Casimir bounds for spins 5/2 on a gyroelongated triangular bipyramid

All 8 sites have spin s = 5/2. H = Σ J Sᵢ·Sⱼ over 18 bonds:
J = 1 on the path 1–2–…–6, 1–3, 1–4, 1–5, 1–7, 2–5, 2–6, 2–7, 3–6, 3–7, 4–6, 4–8, 5–8, 6–8
Bound E₀, the lowest of its 1,679,616 energies, by splitting H into solvable pieces.

Bounds are rounded outwards (lower ones down, upper ones up). Gaps, the slack and its shares come from the printed numbers.

If H is a sum of pieces, E₀ is at least the sum of their lowest eigenvalues. S(A) sums the spins on the sites A, so S(A)² = Σ s(s+1) + 2Σ Sᵢ·Sⱼ. Two such spins of sizes a and b, coupled to c (written a ⊗ b → c), have S(A)·S(B) = [c(c+1) − a(a+1) − b(b+1)]/2. Images are under the 12 symmetries generated by (1 2)(4 6), (2 3)(4 5) and (1 5)(2 4)(3 6)(7 8).

Minimizing each bond, E₀ ≥ −18×(5/2)×(5/2 + 1) = −157.5. That would need S₁·S(2,3,4,5,7) = −5×8.75 = −43.75, below its minimum −33.75.

A star is a site with some of its neighbours. A linear program shares the couplings among stars:
  0.5 S₁·S(2,3,4,5,7) ≥ −0.5×(5/2)×(25/2 + 1) = −16.875 [6 images]
  0.5 S₇·S(1,2,3) ≥ −0.5×(5/2)×(15/2 + 1) = −10.625; likewise S₈·S(4,5,6)
Pairs in several pieces get their full J: 2×0.5 = 1 on 1–2, 1–4, 1–7 (and pairs equivalent by symmetry). So E₀ ≥ −6×16.875 − 2×10.625 = −122.5. No weights do better: ⟨Sᵢ·Sⱼ⟩ = −6.25 on 1–2, 1–3, 2–3, 4–5, 4–6, 5–6; −85/12 on 1–4, 1–5, 1–7, 2–5, 2–6, 2–7, 3–4, 3–6, 3–7, 4–8, 5–8, 6–8 obeys all such inequalities at this energy. But it makes S(1,2,3,7)² = 35 + 2×(−3×6.25 − 3×85/12) = −45, below its minimum 0.

Adding triangles and tetrahedra:
  0.25 S(1,2,5)² ≥ 0.25×(1/2)×(3/2) = 0.1875; likewise S(1,3,4)², S(1,4,5)², S(2,3,6)², S(2,5,6)² and S(3,4,6)²
  0.25 S(1,2,7)² ≥ 0.25×(1/2)×(3/2) = 0.1875; likewise S(1,3,7)², S(2,3,7)², S(4,5,8)², S(4,6,8)² and S(5,6,8)²
Pairs in several pieces get their full J: 2×0.5 = 1 on 1–2, 1–4, 1–7 (and pairs equivalent by symmetry). Subtract the squares' s(s+1) terms, 9×8.75 = 78.75. So E₀ ≥ 6×0.1875 + 6×0.1875 − 78.75 = −76.5. Bicliques such as S(1,6)·S(2,3,4,5) gain nothing.

S(A)², S(B)² and S(A)·S(B) commute, so mixed pieces are solvable too, bonded or not:
  (33/100) S₁·S(2,3,4,5,7) + (3/40) S(2,3,4,5,7)² is least at 5/2 ⊗ 11/2 → 3: (33/100)×(−65/4) + (3/40)×(143/4) = −429/160 [6 images]
  −(6/125) S(1,4)·S(2,6) + (1/50) S(1,4)² + (1/50) S(2,6)² is least at 5 ⊗ 5 → 10: −(6/125)×25 + (1/50)×30 + (1/50)×30 = 0 [3 images]
  (4/25) S₇·S(1,2,3) + (17/500) S(1,2,3)² is least at 5/2 ⊗ 11/2 → 3: (4/25)×(−65/4) + (17/500)×(143/4) = −2769/2000 [2 images]
  −(6/125) S₇·S(4,5,6) + (1/100) S(4,5,6)² is least at 5/2 ⊗ 11/2 → 8: −(6/125)×(55/4) + (1/100)×(143/4) = −121/400 [2 images]
  −(63/250) S₁·S(6,8) + (21/200) S(6,8)² is least at 5/2 ⊗ 3 → 11/2: −(63/250)×(15/2) + (21/200)×12 = −63/100 [6 images]
Pairs in several pieces get their full J: 2×33/100 + 2×3/20 + 17/250 + 1/50 − 6/125 = 1 on 1–2; 2×33/100 + 2×3/20 + 1/25 = 1 on 1–4; 4×3/20 − 2×6/125 − 2×63/250 = 0 on 1–6; 33/100 + 21/100 + 4/25 + 2×3/20 = 1 on 1–7; 2×3/20 − 6/125 − 63/250 = 0 on 1–8 (and pairs equivalent by symmetry). Subtract the squares' s(s+1) terms, (2007/500)×(35/4) = 14049/400. So E₀ ≥ −6×429/160 − 2×2769/2000 − 2×121/400 − 6×63/100 − 14049/400 = −14591/250.

Any state's mean energy bounds E₀ from above. A collinear state with 2, 3, 4, 5 down frustrates 1–7, 2–3, 2–5, 3–4, 4–5, 6–8 and gives −12×6.25 + 6×6.25 = −37.5. In a coupled state Sᵢ acts as gᵢS(A) (projection theorem), with g = 1 at first. Joining A to B adds the energy K times the product S(A)·S(B), where K = Σ J gᵢgⱼ over the bonds between them:
  Align S(1,2) to 5: g = 1/2, inner bonds 1×6.25 = 6.25.
  Align S(3,5) to 5: g = 1/2.
  Align S(4,6) to 5: g = 1/2, inner bonds 1×6.25 = 6.25.
  S(4,6) with S₈, 5 ⊗ 5/2 → 5/2: product (8.75 − 30 − 8.75)/2 = −15, K = 2×1×(1/2) = 1, energy −15; g scales by (30 − 15)/8.75 = 12/7 and −5/7.
  S(3,5) with S(4,6,8), 5 ⊗ 5/2 → 5/2: product (8.75 − 30 − 8.75)/2 = −15, K = 4×1×(1/2)×(6/7) + 1×(−5/7)×(1/2) = 19/14, energy −285/14; g scales by (30 − 15)/8.75 = 12/7 and −5/7.
  S(1,2) with S₇, 5 ⊗ 5/2 → 5/2: product (8.75 − 30 − 8.75)/2 = −15, K = 2×1×(1/2) = 1, energy −15; g scales by (30 − 15)/8.75 = 12/7 and −5/7.
  S(1,2,7) with S(3,4,5,6,8), 5/2 ⊗ 5/2 → 0: product (0 − 8.75 − 8.75)/2 = −8.75, K = 4×1×(6/7)×(6/7) + 2×1×(−30/49)×(6/7) + 1×(−5/7)×(6/7) = 438/343, energy −1095/98.
So E₀ ≤ 2×6.25 − 2×15 − 285/14 − 1095/98 = −4805/98, with S = 0.

method | certified E₀ | relative gap to −56.025
18 bonds | ≥ −157.500 | 181%
+ 164 stars | ≥ −122.500 | 119%
+ 16 triangles and tetrahedra | ≥ −76.500 | 37%
+ 48 bicliques | ≥ −76.500 | 37%
19 pieces as above | ≥ −58.364 | 4.2%
best mixed pieces found (<0.1 s) | ≥ −58.358 | 4.2%
SDP, ⟨O†O⟩ ≥ 0 for O linear in the spins (6 moments, <0.1 s) | ≥ −65.626 | 17%
SDP, O quadratic (59 moments, 0.1 s) | ≥ −57.691 | 3.0%
collinear | ≤ −37.500 | 33%
coupled | ≤ −49.030 | 12%
matrix-product state (80 multiplets kept, S = 0, 2 s) | ≤ −56.025 | 0

Uncertified ⟨Sᵢ·Sⱼ⟩, averaged over images, in the matrix-product state (coupled state in brackets): −0.80 (−2.20) on 1–2, −4.56 (−2.76) on 1–4, −3.97 (−3.21) on 1–7. The last split's slack, −56.025 + 58.364 = 2.339, divides among its pieces by how far their means in that state (from unrounded correlations) exceed their minima:
piece | mean | minimum | share with images
−0.252 S₁·S(6,8) + 0.105 S(6,8)² | −0.497 | −0.63 | 34%
0.33 S₁·S(2,3,4,5,7) + 0.075 S(2,3,4,5,7)² | −2.586 | −429/160 | 24%
−0.048 S(1,4)·S(2,6) + 0.02 S(1,4)² + 0.02 S(2,6)² | 0.145 | 0 | 19%
0.16 S₇·S(1,2,3) + 0.034 S(1,2,3)² | −1.178 | −1.3845 | 18%
−0.048 S₇·S(4,5,6) + 0.01 S(4,5,6)² | −0.243 | −0.3025 | 5%